Electron capture from He⁺ (n = 2) into N⁶⁺ (n = 6)

An electron in ℝ³ has H = −½Δ − 7/r_A − 2/r_B in atomic units, with A and B fixed R apart. In ξ = (r_A+r_B)/R and η = (r_B−r_A)/R, the level 6gσ of NHe⁸⁺ has axial angular momentum m = 0, one node in ξ and 4 nodes in η, and 7hσ has one more in η (the names are those of the united atom). How close do their energies E come for 18 ≤ R ≤ 30?

Bounds are rounded outwards (lower ones down, upper ones up). Percentages and the tables' bounds on the gap come from the printed numbers.

A's n = 6 parabolic state with n₁ = 1, n₂ = 4 has E ≈ −49/72 − 2/R − 54/(7R²) − 684/(49R³), and B's n = 2 state with n₂ = 0 has E ≈ −1/2 − 7/R + 21/(2R²) − 21/(2R³). To order 1/R these uncertified curves meet at 5/(13/72) = 27.7, and with all their terms at 23.3. Their combinations have 4 + 0 = 4 or 5 nodes in η.

With E = −2p²/R², 2r_Ar_B(H−E) is the sum of X = −∂(ξ²−1)∂ + p²(ξ²−1) − 9Rξ on ξ > 1 and Y = −∂(1−η²)∂ + p²(1−η²) − 5Rη on |η| < 1. Both levels use X's second eigenvalue α, with Y's fifth or sixth β. Those never coincide, so 6gσ and 7hσ can't cross. As α + β grows with p and vanishes at a level, the level is above a trial energy exactly when α + β > 0 there. On Laguerre and Legendre series, X and Y are diagonal plus a sum of squares. Dropping the squares beyond a cut gives exact floors under α and β, and zeroing the coefficients beyond it gives ceilings.
At R = 23.4131 and p = 14.63319, 6gσ has α ≤ −140.7813 and β ≤ 140.7812, so α + β ≤ −0.0001, and 7hσ has α ≥ −140.78131 and β ≥ 140.78148, so α + β ≥ 0.00017. In Y, 214.1(1−η²) − 117.1η crests at η = −0.27 with the value 230.1, 89.3 above 6gσ's β ≈ 140.8, so the electron has to tunnel from B to A.

At 23.4131, cuts at N Laguerre and L Legendre terms give:
N | L | 6gσ | 7hσ | apart by at least | time
3 | 19 | [−0.7905, −0.7806] | [−0.7898, −0.7797] | overlap | 20 ms
4 | 21 | [−0.78162, −0.78124] | [−0.78131, −0.78117] | overlap | 20 ms
4 | 24 | [−0.781305, −0.781247] | [−0.781277, −0.781244] | overlap | 20 ms
5 | 24 | [−0.7812527, −0.7812509] | [−0.7812498, −0.7812488] | 0.0000011 | 20 ms
5 | 27 | [−0.78125118, −0.78125106] | [−0.78124915, −0.78124903] | 0.00000191 | 20 ms
6 | 27 | [−0.78125108, −0.78125107] | [−0.78124906, −0.78124904] | 0.00000201 | 20 ms

From 18 to 30 the two trade places. The last column has each one's probability (uncertified) of being on B's side of the crest in Y's potential.
R | 6gσ | 7hσ | gap ≤ | on B
18 | [−0.860, −0.859] | [−0.819, −0.818] | 0.042 | >0.99, <0.01
23.4125 | [−0.7812572, −0.7812571] | [−0.7812528, −0.7812527] | 4.5×10⁻⁶ | 0.94, 0.06
23.4129 | [−0.7812530, −0.7812529] | [−0.7812505, −0.7812504] | 2.6×10⁻⁶ | 0.77, 0.23
23.4131 | [−0.781251075, −0.781251074] | [−0.781249050, −0.781249049] | 2.03×10⁻⁶ | 0.51, 0.49
23.4133 | [−0.7812497, −0.7812496] | [−0.7812473, −0.7812472] | 2.5×10⁻⁶ | 0.24, 0.76
23.4138 | [−0.7812468, −0.7812467] | [−0.7812420, −0.7812419] | 4.9×10⁻⁶ | 0.05, 0.95
30 | [−0.757, −0.756] | [−0.723, −0.722] | 0.035 | <0.01, >0.99

A table says nothing between its rows, but the product RE falls as R grows, by the virial theorem. So on a stretch [x, y] the gap is at least (y × 7hσ's floor at y − x × 6gσ's ceiling at x)/y. For instance,
on [28.8, 30], (28.8×0.759 − 30×0.723)/30 ≥ 0.00564;
on [27.81, 28.8], (27.81×0.763 − 28.8×0.732)/28.8 ≥ 0.00477;
on [27.01, 27.81], (27.01×0.765 − 27.81×0.739)/27.81 ≥ 0.00399;
on [23.413111, 23.413137], (23.413111×0.78125098 − 23.413137×0.78124875)/23.413137 ≥ 1.36×10⁻⁶;
on [23.413085, 23.413111], (23.413085×0.78125119 − 23.413111×0.78124896)/23.413111 ≥ 1.36×10⁻⁶;
on [23.413059, 23.413085], (23.413059×0.78125142 − 23.413085×0.78124917)/23.413085 ≥ 1.38×10⁻⁶;
on [18.05, 18.99], (18.05×0.858 − 18.99×0.81)/18.99 ≥ 0.00552;
on [18, 18.05], (18×0.859 − 18.05×0.818)/18.05 ≥ 0.0386.
124 stretches prove a gap of at least 1.20×10⁻⁶, 184 stretches (4.6 s) prove 1.90×10⁻⁶, and 271 stretches (7.9 s) prove 1.99×10⁻⁶. So the least gap is in [1.99×10⁻⁶, 2.03×10⁻⁶], which fixes it to 2.0%; its top end is 0.00041% of He⁺'s n = 2 binding energy.

The slopes of the two series differ by 5/R² − 36.4/R³ − 10.4/R⁴ = 0.00626 at R = 23.4. With that, Landau–Zener theory (no bound) gives even odds of capture in one passage at the radial speed π(2.03×10⁻⁶)²/(2 ln 2 × 0.00626) = 1.5×10⁻⁹.